Choosing N-representability conditions beyond P, Q and G: 6 electrons in 7 orbitals of Al₃⁺ as a straight chain with spacing 3.05 Å

Al₃⁺, as a straight chain with spacing 3.05 Å. It lies along z. We keep 6 electrons in 7 localized RHF/cc-pVDZ orbitals, and freeze the other 32. Filled in the mean field: 1 = s(Al1), 2 = s(Al3), 3 = σ(Al1–Al2–Al3). Empty: 4 = px(Al3), 5 = py(Al3), 6 = σ*(Al1–Al2), 7 = σ*(Al2–Al3).

H = Σ h_pq E_pq + ½ Σ (pq|rs)(E_pq E_rs − δ_qr E_ps), where E_pq = a_p†a_q + b_p†b_q, and a and b annihilate up and down electrons. Our bounds are for this finite model, defined by these rounded integrals, with h_pq = h_qp, (pq|rs) = (qp|rs) = (rs|pq) and all others zero. Repulsion integrals under 6 were replaced by their mean field. All energies are in millihartree.
h11 = −1400, h22 = −1400, h33 = −1401, h44 = −1175, h55 = −1175, h66 = −1128, h77 = −1128, h12 = −25, h13 = −75, h16 = −74, h17 = 1, h23 = 75, h26 = −1, h27 = 74, h36 = −14, h37 = −14, h67 = 51
(11|11) = 363, (11|22) = 82, (11|33) = 180, (11|44) = 82, (11|55) = 82, (11|66) = 285, (11|77) = 105, (22|22) = 363, (22|33) = 180, (22|44) = 318, (22|55) = 318, (22|66) = 105, (22|77) = 285, (33|33) = 277, (33|44) = 178, (33|55) = 178, (33|66) = 227, (33|77) = 227, (44|44) = 316, (44|55) = 280, (44|66) = 106, (44|77) = 258, (55|55) = 316, (55|66) = 106, (55|77) = 258, (66|66) = 285, (66|77) = 143, (77|77) = 285
(13|13) = 12, (16|16) = 48, (23|23) = 12, (24|24) = 68, (25|25) = 68, (27|27) = 48, (34|34) = 6, (35|35) = 6, (36|36) = 43, (37|37) = 43, (45|45) = 18, (47|47) = 15, (57|57) = 15
(11|13) = 9, (11|16) = −11, (11|17) = 23, (11|23) = 8, (11|26) = 16, (11|27) = −11, (11|36) = 60, (11|37) = −30, (22|13) = −8, (22|16) = 11, (22|17) = −16, (22|23) = −9, (22|26) = −23, (22|27) = 11, (22|36) = −30, (22|37) = 60, (33|12) = 7, (33|13) = 13, (33|16) = 36, (33|23) = −13, (33|27) = −36, (33|36) = −26, (33|37) = −26, (33|67) = 14, (44|13) = −7, (44|16) = 11, (44|17) = −14, (44|23) = −16, (44|26) = −17, (44|27) = −9, (44|36) = −30, (44|37) = 49, (55|13) = −7, (55|16) = 11, (55|17) = −14, (55|23) = −16, (55|26) = −17, (55|27) = −9, (55|36) = −30, (55|37) = 49, (66|13) = 18, (66|16) = 16, (66|17) = 11, (66|26) = 13, (66|27) = −18, (66|36) = 28, (66|37) = −41, (66|67) = 6, (77|16) = 18, (77|17) = −13, (77|23) = −18, (77|26) = −11, (77|27) = −16, (77|36) = −41, (77|37) = 28, (77|67) = 6
(13|16) = 21, (13|36) = 9, (13|37) = −8, (16|37) = −7, (17|36) = 7, (23|27) = 21, (23|36) = 8, (23|37) = −9, (24|34) = −8, (24|47) = −9, (25|35) = −8, (25|57) = −9, (26|37) = −7, (27|36) = 7, (34|47) = 8, (35|57) = 8, (36|67) = −8, (37|67) = −8

How cheaply can we bound the energy E of the lowest singlet to within 0.7? The variational 2-RDM (two-electron reduced density matrix) lower bound, or bootstrap, is a semidefinite program. Its unknowns are the one- and two-body moments (expectation values), and it minimizes ⟨H⟩ under conditions that the true state meets. The moments that it finds, the minimizer, need not be those of any state. They can be taken real, and averaged over spin rotations and the changes of orbitals' signs that leave H unchanged. We start with the sum rules ⟨N⟩ = 6, ⟨E_pq N⟩ = 6⟨E_pq⟩ and ⟨S²⟩ = 0, and with ⟨O†O⟩ ≥ 0 for every O that removes two electrons (the P condition), adds two (Q) or moves one (G). At each step we try further conditions, going on to larger ones, up to a limit, if none gains much. We shortlist them by their results, and from that list keep the cheapest that meets the target, or else the cheapest that gains at least three quarters as much as the best.

For orbital 1, say, α1 = a1†a1, β1 = b1†b1, α1′ = 1 − α1, n1 = E11, m1 = 2 − n1, S1 is its spin, and z1, s1 and d1 project on zero, single and double occupation. A configuration lists the number of electrons in each orbital. The upper bound comes from a truncated configuration-interaction (CI) trial state, here multireference CISD (up to two electrons moved from 2220000, 2022000 or 2020200), at −5714.21. Its main configurations, with their weights rounded down, are 2220000 92.9%, 2022000 2.1%, 2020200 2.1%, 2200002 0.52%, 2200020 0.52%, 0220020 0.47%. We build several such states with the help of full CI, which is affordable here, and pick one with a small error. Full CI also guides the search, by showing how much is left to gain. Numbers are computed in floating point unless they are called proved. Proved bounds are rounded outwards. Unproved energies and gains can be off by 1 in their last digit, as we round them so that they add up. Working uses the printed numbers, an expectation value given without working uses the unrounded moments, and a 0 may be a small number rounded.

Step 1. P, Q and G give −5720.32, which leaves a gap of 6.11. We show a few of the moments, rounded, in units of 10⁻⁴. We mostly pick ones that differ a lot from the trial state's, or that a test below depends on.
moment | meaning | trial state | minimizer
m3 | holes in σ(Al1–Al2–Al3) | 300 | 516
m1n6 | holes in s(Al1) times electrons in σ*(Al1–Al2) | 231 | 389
m2m3 | holes in s(Al3) times holes in σ(Al1–Al2–Al3) | 52 | 438
m3n6 | holes in σ(Al1–Al2–Al3) times electrons in σ*(Al1–Al2) | 291 | 518
m3n7 | holes in σ(Al1–Al2–Al3) times electrons in σ*(Al2–Al3) | 296 | 687
E72² | a pair from s(Al3) to σ*(Al2–Al3) | −1181 | −1690
E74² | a pair from px(Al3) to σ*(Al2–Al3) | 188 | 312
Against the trial state, the minimizer changes the terms of H that move no electrons by +11.4. Among the others, it saves most on moving a pair from s(Al3) to σ*(Al2–Al3) (−2.4), then a pair from σ(Al1–Al2–Al3) to σ*(Al2–Al3) (−2.1), then a pair from s(Al3) to px(Al3) (−1.9).
With K = n4 + n5 + n6 + n7 electrons excited, ⟨K(K − 1)⟩/⟨K⟩ would be 1 for double excitations alone. It is 1.05 in the trial state and 1.76 in the minimizer, whose excitations come in larger bunches.

Erdahl's T1 condition is ⟨O†O + OO†⟩ ≥ 0 for any sum O of products of three annihilators. The three-body terms cancel. T2 is like T1, but for products of a creator followed by two annihilators. The negative eigenvalues of the whole T1 matrix, over spin orbitals, add up to −1529 in those units, with most weight on products of the orbitals 136 (17%), 237 (15%), 227 (7%) and 367 (7%). Those of T2 add up to −8757, led by 4†37 (4%), 5†37 (4%), 6†27 (2%) and 2†27 (2%).

To find the numbered tests, we scan thousands of simple inequalities at the minimizer, and pick a few that it breaks, favouring short ones with a large estimated gain. For contrast, we sometimes add one that it meets.

(1) X = m1 + m3 − n6, or 4 less the electrons in s(Al1), σ(Al1–Al2–Al3) and σ*(Al1–Al2), takes integer values, so X² ≥ X.
⟨X⟩ = ⟨m1 + m3 − n6⟩ = 234 + 516 − 371 = 379
⟨X²⟩ = ⟨m1 + m3 + n6 + 2 z1 + 2 z3 + 2 d6 + 2 m1m3 − 2 m1n6 − 2 m3n6⟩ = 234 + 516 + 371 + 2(79) + 2(196) + 2(158) + 2(130) − 2(389) − 2(518) = 433
⟨½X(X − 1)⟩ = ½(433) − ½(379) = 27, so it holds. The trial state gives 65.

(2) This tests the amplitude for moving a pair from px(Al3) to σ*(Al2–Al3) with the T2 operators u = b4†a3a7 and v = b7†a3a4, writing (u,v) for ⟨u†v + vu†⟩.
(u,u) = ⟨α3β4′α7 + α3′β4α7′⟩ = ⟨½ n7 + ¼ m3n4 − ¼ m3n7 − ¼ n4n7 + ⅓ S3·S4 + ⅓ S3·S7 + ⅓ S4·S7⟩ = ½(432) + ¼(136) − ¼(687) − ¼(160) + ⅓(−18) + ⅓(−32) + ⅓(8) = 24.25
(v,v) = ⟨α3α4β7′ + α3′α4′β7⟩ = ⟨½ n4 − ¼ m3n4 + ¼ m3n7 − ¼ n4n7 + ⅓ S3·S4 + ⅓ S3·S7 + ⅓ S4·S7⟩ = ½(561) − ¼(136) + ¼(687) − ¼(160) + ⅓(−18) + ⅓(−32) + ⅓(8) ≈ 364
(u,v) = ⟨−a7†b7†b4a4⟩ = ⟨−½ E74²⟩ = −½(312) = −156
For O = 2u + v, (O,O) = 4(24.25) + 364 + 4(−156) = −163, which is impossible. The trial state gives 113.

(3) An odd number of electrons in s(Al1), σ(Al1–Al2–Al3) and σ*(Al1–Al2) leaves a net spin. With Y = m1 + m3 − n6 − 1 and T = S1 − S3 − S6, Y + 2Tz is odd, so its square is at least 1, and averaging over rotations gives 3Y² + 4T² ≥ 3.
⟨Y²⟩ = ⟨1 − m1 − m3 + 3 n6 + 2 z1 + 2 z3 + 2 d6 + 2 m1m3 − 2 m1n6 − 2 m3n6⟩ = 10000 − 234 − 516 + 3(371) + 2(79) + 2(196) + 2(158) + 2(130) − 2(389) − 2(518) = 9675
⟨T²⟩ = ⟨¾ s1 + ¾ s3 + ¾ s6 − 2 S1·S3 − 2 S1·S6 + 2 S3·S6⟩ = ¾(76) + ¾(125) + ¾(54) − 2(9) − 2(3) + 2(−23) ≈ 121
⟨3Y² + 4T² − 3⟩ = 3(9675) + 4(121) − 30000 = −491, which is impossible. The trial state gives 280.

T2′ extends T2 by letting each of its two squares add its own single annihilators, on any of the same orbitals, to O. Braces limit O to some orbitals. Three sets in braces give the orbitals for each of O's three factors. We can ask that a few orbitals have a positive reduced density matrix, with only the electron numbers and spins that the other orbitals can complete. Its higher moments are new unknowns, shared with any other condition on those orbitals.
A condition's cost is its number of Lagrange multipliers: one for an equation or inequality, and r(r + 1)/2 for each spin block with r rows, which makes 3724 for P, Q and G. Its least eigenvalue is that of its matrix at the current minimizer, in the moments' units, with a row for each distinct product of operators. Its gain is the rise in the bound when we add it and solve again. A density matrix has a row for each allowed state. Higher moments are chosen to make the least eigenvalue as large as possible, even where kept conditions share them.
To search for good orbitals for a type of condition, we estimate the gains of many choices, solve with up to three of the most promising, and list the best. Other candidates may just take the orbitals of a numbered test. In all we solve with 12 conditions, and list 8.
condition | cost | least eigenvalue | gain
(1) alone | 1 | – | 0.00
(2) with any coefficients | 3 | −37 | 0.02
(3) for every choice of orbitals | 105 | – | 0.15
density matrix of {3,4,7} | 105 | −4.3 | 0.06
density matrix of {1,3,6} | 105 | −2.0 | 0.89
T1 on {1,3,6,7} | 220 | −53 | 1.47
T1 on {1,3}{3,6}{1,2,6,7} | 281 | −51 | 1.56
T2′ on {2,3,6}†{2,3}{3,7} | 480 | −38 | 0.44
We keep T1 on {1,3,6,7}, and the gap falls to 4.64.

Step 2.
moment | meaning | trial state | minimizer
m1m2 | holes in s(Al1) times holes in s(Al3) | 14 | 291
m2n7 | holes in s(Al3) times electrons in σ*(Al2–Al3) | 200 | 547
m3n7 | holes in σ(Al1–Al2–Al3) times electrons in σ*(Al2–Al3) | 296 | 564
n4n7 | electrons in px(Al3) times electrons in σ*(Al2–Al3) | 9 | 174
E72² | a pair from s(Al3) to σ*(Al2–Al3) | −1181 | −1610
⟨K(K − 1)⟩/⟨K⟩ is 1.65, against 1.05 in the trial state.

The negative eigenvalues of T1 add up to −1229, led by 237 (22%), 227 (9%), 146 (8%) and 156 (8%). Those of T2 add up to −7328, led by 4†37 (5%), 5†37 (5%), 2†16 (4%) and 6†27 (3%).

(4) This tests the amplitude for moving a pair from px(Al3) to σ*(Al2–Al3) with the T2 operators u = a4†a3a7, v = b7†a3b4 and w = b4†b3a7.
(u,u) = ⟨α3α4′α7 + α3′α4α7′⟩ = ⟨½ n7 + ¼ m3n4 − ¼ m3n7 − ¼ n4n7 − ⅓ S3·S4 + ⅓ S3·S7 − ⅓ S4·S7⟩ = ½(365) + ¼(112) − ¼(564) − ¼(174) − ⅓(−6) + ⅓(−29) − ⅓(3) ≈ 17.3
(v,v) = ⟨α3β4β7′ + α3′β4′β7⟩ = ⟨½ n4 − ¼ m3n4 + ¼ m3n7 − ¼ n4n7 − ⅓ S3·S4 + ⅓ S3·S7 − ⅓ S4·S7⟩ = ½(544) − ¼(112) + ¼(564) − ¼(174) − ⅓(−6) + ⅓(−29) − ⅓(3) ≈ 333
(w,w) = ⟨β3β4′α7 + β3′β4α7′⟩ = ⟨½ n7 + ¼ m3n4 − ¼ m3n7 − ¼ n4n7 − ⅓ S3·S4 − ⅓ S3·S7 + ⅓ S4·S7⟩ = ½(365) + ¼(112) − ¼(564) − ¼(174) − ⅓(−6) − ⅓(−29) + ⅓(3) ≈ 39
(u,v) = ⟨a7†b7†b4a4⟩ = ⟨½ E74²⟩ = ½(300) = 150
(u,w) = ⟨a3†b4†b3a4⟩ = ⟨−⅔ S3·S4⟩ = −⅔(−6) = 4
(v,w) = 0
For O = 7u − 3v − w, (O,O) = 49(17.3) + 9(333) + 39 − 42(150) − 14(4) + 6(0) ≈ −2472, which is impossible. The trial state gives 1194.

(5) An orbital that is empty or doubly occupied acts as a spin ½ (Anderson's pseudospin), which adding a pair flips. W = ¼[(n5 − 1)(n7 − 1) + (E57² + E75²)] is a product of the pseudospins of py(Al3) and σ*(Al2–Al3). It is ¼ or −¾ if neither is singly occupied, and otherwise 0. So W ≤ ¼(1 − s7).
⟨¼(1 − s7) − W⟩ = ⟨¼ n5 + ½ d7 − ¼ n5n7 − ½ E75²⟩ = ¼(544) + ½(149) − ¼(174) − ½(300) = 17, so it holds. The trial state gives 62.

(6) An odd number of electrons in s(Al3), σ(Al1–Al2–Al3) and σ*(Al2–Al3) leaves a net spin. With Y = m2 + m3 − n7 − 1 and T = S2 + S3 + S7, Y + 2Tz is odd, so 3Y² + 4T² ≥ 3.
⟨Y²⟩ = ⟨1 − m2 − m3 + 3 n7 + 2 z2 + 2 z3 + 2 d7 + 2 m2m3 − 2 m2n7 − 2 m3n7⟩ = 10000 − 1166 − 465 + 3(365) + 2(557) + 2(172) + 2(149) + 2(329) − 2(547) − 2(564) = 9656
⟨T²⟩ = ⟨¾ s2 + ¾ s3 + ¾ s7 + 2 S2·S3 + 2 S2·S7 + 2 S3·S7⟩ = ¾(52) + ¾(121) + ¾(67) + 2(−14) + 2(6) + 2(−29) = 106
⟨3Y² + 4T² − 3⟩ = 3(9656) + 4(106) − 30000 = −608, which is impossible. The trial state gives 268. Mixing in 608/876 ≈ 69% of the trial state would repair it, so alone it can close at most that much of the gap.

Occupation probabilities are only the diagonal of a density matrix: each pattern of up and down electrons on the orbitals gets a nonnegative probability.
We solve with 18 conditions, and list 10.
condition | cost | least eigenvalue | gain
(6) alone | 1 | – | 0.04
(6) for every choice of orbitals | 35 | – | 0.04
occupation probabilities of {2,3,7} | 36 | −1.6 | 0.04
T2 on {4,7}†{3}{4,7} | 46 | −44 | 0.06
density matrix of {2,3,7} | 105 | −3.9 | 0.80
T1 on {2,4,5,7} | 220 | −29 | 0.40
T1 on {1,3}{3,6}{1,2,6,7} | 281 | −13 | 0.27
density matrices of {2,3,7}, {3,4,7} and {3,5,7} | 315 | −5.2 | 0.92
T2′ on {2,3,7}†{2,3}{3,7} | 423 | −32 | 0.31
T1 on {1,3}{1,6,7}{2,3,6,7} | 480 | −52 | 0.68
The last addition has cut the gain of T1 on {1,3}{3,6}{1,2,6,7} from 1.56 to 0.27. We keep the density matrix of {2,3,7}, and the gap falls to 3.84.

Step 3.
moment | meaning | trial state | minimizer
m3 | holes in σ(Al1–Al2–Al3) | 300 | 469
m1m2 | holes in s(Al1) times holes in s(Al3) | 14 | 301
m1n6 | holes in s(Al1) times electrons in σ*(Al1–Al2) | 231 | 356
m3n6 | holes in σ(Al1–Al2–Al3) times electrons in σ*(Al1–Al2) | 291 | 454
E62E73 | electrons from s(Al3) to σ*(Al1–Al2) and from σ(Al1–Al2–Al3) to σ*(Al2–Al3) | 758 | 1448
⟨K(K − 1)⟩/⟨K⟩ is 1.62, against 1.05 in the trial state.

The negative eigenvalues of T1 add up to −684, led by 136 (15%), 227 (9%), 237 (8%) and 167 (8%). Those of T2 add up to −4981, led by 2†16 (4%), 2†23 (3%), 2†27 (3%) and 2†26 (3%).

(7) This tests the amplitude for moving an electron from s(Al3) to σ(Al1–Al2–Al3) with the T1 operators u = a1a3a6, v = a1a2a6 and w = a1a3a7.
(u,u) = ⟨α1α3α6 + α1′α3′α6′⟩ = ⟨½ n6 + ¼ m1m3 − ¼ m1n6 − ¼ m3n6 + ⅓ S1·S3 + ⅓ S1·S6 + ⅓ S3·S6⟩ = 7
(v,v) = ⟨α1α2α6 + α1′α2′α6′⟩ = ⟨½ n6 + ¼ m1m2 − ¼ m1n6 − ¼ m2n6 + ⅓ S1·S2 + ⅓ S1·S6 + ⅓ S2·S6⟩ = 101
(w,w) = ⟨α1α3α7 + α1′α3′α7′⟩ = ⟨½ n7 + ¼ m1m3 − ¼ m1n7 − ¼ m3n7 + ⅓ S1·S3 + ⅓ S1·S7 + ⅓ S3·S7⟩ = 35
(u,v) = ⟨−a3†a2α1′ + a3†a2α6⟩ = ⟨−⅙ E32m1 + ⅙ E32n6 − ⅙ E31E12 − ⅙ E62E36⟩ = −39
(u,w) = ⟨a7†a6 − a7†a6α1′ − a7†a6α3′⟩ = ⟨½ E76 − ⅙ E76m1 − ⅙ E76m3 − ⅙ E71E16 − ⅙ E73E36⟩ = −15
(v,w) = ⟨a3†a7†a6a2⟩ = ⟨⅙ E32E76 − ⅙ E72E36⟩ = −7
For O = 3u + v + w, (O,O) = 9(7) + 101 + 35 + 6(−39) + 6(−15) + 2(−7) = −139, which is impossible. The trial state gives 40. So alone it can close at most 139/179 ≈ 78% of the gap.

We solve with 24 conditions, and list 12.
condition | cost | least eigenvalue | gain
(7) alone | 1 | – | 0.15
occupation probabilities of {2,3,6} | 36 | 0.32 | 0.00
density matrix of {1,2,6} | 105 | −1.9 | 0.10
T1 on {1}{1,2,3}{3,6,7} | 120 | −15 | 0.26
T1 on {2,4,5,7} | 220 | −21 | 0.22
density matrices of {2,3,7}, {3,4,7} and {3,5,7} | 315 | −1.2 | 0.12
density matrices of {1,2,3}, {1,2,6} and {2,3,6} | 315 | −2.6 | 0.27
density matrices of {1,2,3}, {1,2,6}, {2,3,6} and {2,5,7} | 420 | −2.6 | 0.29
T2′ on {2,6,7}†{2,7}{3,7} | 480 | −13 | 0.14
T1 on {2,3,6}{1,2,6,7}{1,3,6,7} | 796 | −30 | 0.90
T1 on {1,2,3,6,7} | 875 | −30 | 0.98
T2′ on {2,6,7}†{2,3}{1,2,3,7} | 1201 | −33 | 0.55
We keep T1 on {2,3,6}{1,2,6,7}{1,3,6,7}, and the gap falls to 2.94.

Step 4.
moment | meaning | trial state | minimizer
z2 | s(Al3) empty | 470 | 515
m1m2 | holes in s(Al1) times holes in s(Al3) | 14 | 289
m2m3 | holes in s(Al3) times holes in σ(Al1–Al2–Al3) | 52 | 292
m2n4 | holes in s(Al3) times electrons in px(Al3) | 864 | 1020
E52² | a pair from s(Al3) to py(Al3) | −2863 | −3036
Against the trial state, the minimizer changes the terms of H that move no electrons by +8.34. Among the others, it saves most on moving a pair from s(Al3) to py(Al3) (−1.18), then a pair from s(Al3) to px(Al3) (−1.18), then a pair from s(Al3) to σ*(Al2–Al3) (−1.10).
⟨K(K − 1)⟩/⟨K⟩ is 1.58, against 1.05 in the trial state.

The negative eigenvalues of T1 add up to −249, led by 224 (22%), 225 (22%), 227 (21%) and 337 (11%). Those of T2 add up to −3001, led by 2†16 (4%), 2†22 (3%), 7†37 (3%) and 4†37 (3%).

(8) This tests the amplitude for moving a pair from s(Al3) to py(Al3) with the T1 operators u = a2b2a4, v = a4a5b5 and w = a4a7b7.
(u,u) = ⟨α2β2α4 + α2′β2′α4′⟩ = ⟨½ n4 + z2 − ½ m2n4⟩ = 265
(v,v) = ⟨α4α5β5 + α4′α5′β5′⟩ = ⟨1 − ½ n4 − n5 + d5 + ½ n4n5⟩ = 9493
(w,w) = ⟨α4α7β7 + α4′α7′β7′⟩ = ⟨1 − ½ n4 − n7 + d7 + ½ n4n7⟩ = 9582
(u,v) = ⟨a5†b5†b2a2⟩ = ⟨½ E52²⟩ = −1518
(u,w) = ⟨a7†b7†b2a2⟩ = ⟨½ E72²⟩ = −705
(v,w) = ⟨a7†b7†b5a5⟩ = ⟨½ E75²⟩ = 122
For O = 13u + 2v + w, (O,O) = 169(265) + 4(9493) + 9582 + 52(−1518) + 26(−705) + 4(122) = −4439, which is impossible. The trial state gives 1558.

(9) This tests the amplitude for moving an electron from s(Al3) to σ(Al1–Al2–Al3) with the T2 operators u = b2†a2a6, v = b2†a2a3, w = b2†a3a6 and x = b3†a2a3.
(u,u) = ⟨α2β2′α6 + α2′β2α6′⟩ = ⟨½ m2 − z2 + ⅔ S2·S6⟩ = 8
(v,v) = ⟨α2β2′α3 + α2′β2α3′⟩ = ⟨½ m2 − z2 + ⅔ S2·S3⟩ = 24
(w,w) = ⟨β2′α3α6 + β2α3′α6′⟩ = ⟨½ m3 − ¼ m2m3 + ¼ m2n6 − ¼ m3n6 + ⅓ S2·S3 + ⅓ S2·S6 + ⅓ S3·S6⟩ = 84
(x,x) = ⟨α2α3β3′ + α2′α3′β3⟩ = ⟨½ m3 − z3 + ⅔ S2·S3⟩ = 69
(u,v) = ⟨−a6†a3α2′ + a6†a3β2′⟩ = ⟨⅙ E63m2 − ⅓ E62E23⟩ = −1
(u,w) = ⟨−a3†a2 + a3†a2β2′ + a3†a2α6⟩ = ⟨−½ E32 + ½ E32m2 + ⅙ E32n6 − ⅙ E62E36⟩ = 38
(u,x) = ⟨−a6†b3†b2a3⟩ = ⟨⅙ E62m3 − ⅓ E63E32⟩ = 7
(v,w) = ⟨−a6†a2β2′ + a6†a2α3′⟩ = ⟨−½ E62m2 + ⅙ E62m3 + ⅙ E63E32⟩ = 9
(v,x) = ⟨−b3†b2 + b3†b2α2′ + b3†b2α3′⟩ = ⟨−½ E32 + ½ m3E32 + ½ E32m2⟩ = 30
(w,x) = ⟨a6†b3†b2a2⟩ = ⟨½ E32E62⟩ = −4
For O = 3u + v − w − x, (O,O) = 9(8) + 24 + 84 + 69 + 6(−1) − 6(38) − 6(7) − 2(9) − 2(30) + 2(−4) = −113, which is impossible. The trial state gives 61.

We solve with 17 conditions, and list 9.
condition | cost | least eigenvalue | gain
occupation probabilities of {2,3,6} | 36 | 0.47 | 0.00
T1 on {4}{2,5,7}{2,5,7} | 51 | −26 | 0.09
(9) for every choice of orbitals | 210 | – | 0.05
density matrices of {1,2,6}, {2,3,6}, {3,4,5} and {4,5,7} | 420 | −1.4 | 0.17
T1 on {2,4,7}{2,3,5,7}{3,4,5,7} | 796 | −28 | 0.42
T1 on {2,3,4,5,7} | 875 | −28 | 0.43
density matrix of {2,3,6,7} | 902 | −0.98 | 1.06
density matrix of {2,4,5,7} | 902 | −1.1 | 1.03
T2′ on {2,7}†{1,2,7}{2,3,6} | 1126 | −21 | 0.25
We keep the density matrix of {2,3,6,7}, and the gap falls to 1.88.

Step 5.
moment | meaning | trial state | minimizer
m1m2 | holes in s(Al1) times holes in s(Al3) | 14 | 288
m1n6 | holes in s(Al1) times electrons in σ*(Al1–Al2) | 231 | 306
m2n6 | holes in s(Al3) times electrons in σ*(Al1–Al2) | 49 | 225
E42² | a pair from s(Al3) to px(Al3) | −2863 | −2997
E52² | a pair from s(Al3) to py(Al3) | −2863 | −2997
⟨K(K − 1)⟩/⟨K⟩ is 1.45, against 1.05 in the trial state.

The negative eigenvalues of T1 add up to −166, led by 224 (28%), 225 (28%), 227 (12%) and 337 (6%). Those of T2 add up to −1887, led by 2†16 (6%), 2†14 (5%), 2†15 (5%) and 1†22 (5%).

(10) This tests the amplitude for moving two electrons from s(Al1) and σ*(Al1–Al2) to σ(Al1–Al2–Al3) and σ*(Al2–Al3) with the T2 operators u = b2†a1a6, v = b2†a1a2, w = b2†a2a3 and x = b2†a3a7.
(u,u) = ⟨α1β2′α6 + α1′β2α6′⟩ = ⟨½ m1 − ¼ m1m2 − ¼ m1n6 + ¼ m2n6 + ⅓ S1·S2 + ⅓ S1·S6 + ⅓ S2·S6⟩ = −7, which is already impossible
(v,v) = ⟨α1α2β2′ + α1′α2′β2⟩ = ⟨½ m2 − z2 + ⅔ S1·S2⟩ = 24
(w,w) = ⟨α2β2′α3 + α2′β2α3′⟩ = ⟨½ m2 − z2 + ⅔ S2·S3⟩ = 29
(x,x) = ⟨β2′α3α7 + β2α3′α7′⟩ = ⟨½ m3 − ¼ m2m3 + ¼ m2n7 − ¼ m3n7 + ⅓ S2·S3 + ⅓ S2·S7 + ⅓ S3·S7⟩ = 140
(u,v) = ⟨−a6†a2α1′ + a6†a2β2′⟩ = ⟨½ E62m2 − ⅙ E62m1 − ⅙ E61E12⟩ = −12
(u,w) = ⟨a1†a6†a3a2⟩ = ⟨⅙ E12E63 − ⅙ E62E13⟩ = −2
(u,x) = ⟨a3†a7†a6a1⟩ = ⟨⅙ E31E76 − ⅙ E71E36⟩ = −23
(v,w) = ⟨a3†a1α2′ − a3†a1β2′⟩ = ⟨−⅙ E31m2 + ⅓ E32E21⟩ = −5
(v,x) = ⟨a3†a7†a2a1⟩ = ⟨⅙ E31E72 − ⅙ E71E32⟩ = −10
(w,x) = ⟨−a7†a2β2′ + a7†a2α3′⟩ = ⟨−½ E72m2 + ⅙ E72m3 + ⅙ E73E32⟩ = −26
For O = 3u + v + w + x, (O,O) = 9(−7) + 24 + 29 + 140 + 6(−12) + 6(−2) + 6(−23) + 2(−5) + 2(−10) + 2(−26) = −174, which is impossible. The trial state gives 82. So alone it can close at most 174/256 ≈ 68% of the gap.

Doublet or quartet limits O to that spin.
We solve with 23 conditions, and list 12.
condition | cost | least eigenvalue | gain
(10) alone | 1 | – | 0.05
T2 on {2}†{1,3}{2,6,7} | 99 | −17 | 0.06
density matrix of {1,2,6} | 105 | −1.5 | 0.14
density matrices of {1,2,6}, {3,4,5} and {4,5,7} | 315 | −1.5 | 0.22
T2′ on {2}†{1,2,3,6}{1,3,6,7} | 616 | −18 | 0.07
T1 on {1,2,3,6,7} | 875 | −5.0 | 0.05
T1 on {2,3,4,5,7} | 875 | −23 | 0.38
quartet T2 on {1,2,3,6,7} | 1275 | −25 | 0.45
T1 on {2,3,4,5,6,7} | 2695 | −24 | 0.43
T2′ on {2,4,5,7} | 2928 | −16 | 0.42
T2 on {1,2,3,6,7}†{3,6,7}{1,2,6,7} | 6085 | −21 | 0.41
all of T1 | 6958 | −25 | 0.54
We keep quartet T2 on {1,2,3,6,7}, and the gap falls to 1.43.

Step 6.
moment | meaning | trial state | minimizer
m1m2 | holes in s(Al1) times holes in s(Al3) | 14 | 207
m2m3 | holes in s(Al3) times holes in σ(Al1–Al2–Al3) | 52 | 203
m2n6 | holes in s(Al3) times electrons in σ*(Al1–Al2) | 49 | 226
E42² | a pair from s(Al3) to px(Al3) | −2863 | −2954
E52² | a pair from s(Al3) to py(Al3) | −2863 | −2954
⟨K(K − 1)⟩/⟨K⟩ is 1.44, against 1.05 in the trial state.

The negative eigenvalues of T1 add up to −102, led by 224 (33%), 225 (33%), 227 (11%) and 337 (7%). Those of T2 add up to −669, led by 2†22 (9%), 1†22 (5%), 2†24 (5%) and 2†25 (5%).

We solve with 7 conditions, and list 4.
condition | cost | least eigenvalue | gain
occupation probabilities of {1,2,4} | 36 | 0.18 | 0.00
density matrices of {1,3,6,7} and {2,4,5,7} | 1804 | −0.47 | 0.81
all of T1 | 6958 | −18 | 0.34
T2′ on {1,2,3,6,7}†{3,6,7}{1,2,3,6,7} | 7705 | −5.5 | 0.29
We keep the density matrices of {1,3,6,7} and {2,4,5,7}, and the gap falls to 0.62.

These six additions cost 5102, and meet the target. Leaving out each addition in turn would lose 0.00, 0.00, 0.03, 0.36, 0.12 and 0.81. So T1 on {2,3,6}{1,2,6,7}{1,3,6,7}, the costliest that the target can spare, could now be dropped, which would save 796 and leave a gap of 0.65. For comparison, P, Q and G would leave 2.21 with all of T1 at a cost of 6958, or 0.26 with all of T2′ at a cost of 74781.

For the conditions that we kept, the Lagrange multipliers write H as a constant plus terms with nonnegative expectation values (a sum-of-squares certificate, too long to print). Rounding them and the trial state, checking in exact arithmetic and rounding the result outwards proves −5714.83 ≤ E ≤ −5714.20.
Evaluating the certificate in the trial state shows where the remaining gap is, rounded so as to add up: 0.02 in P, 0.12 in Q, 0.09 in G, 0.05 in T1 on {2,3,6}{1,2,6,7}{1,3,6,7}, 0.09 in the density matrix of {2,3,6,7}, 0.08 in quartet T2 on {1,2,3,6,7} and 0.17 in the density matrices of {1,3,6,7} and {2,4,5,7}. The other conditions have under 0.01 each. Full CI gives −5714.44, so 0.23 of the gap is the trial state's own error.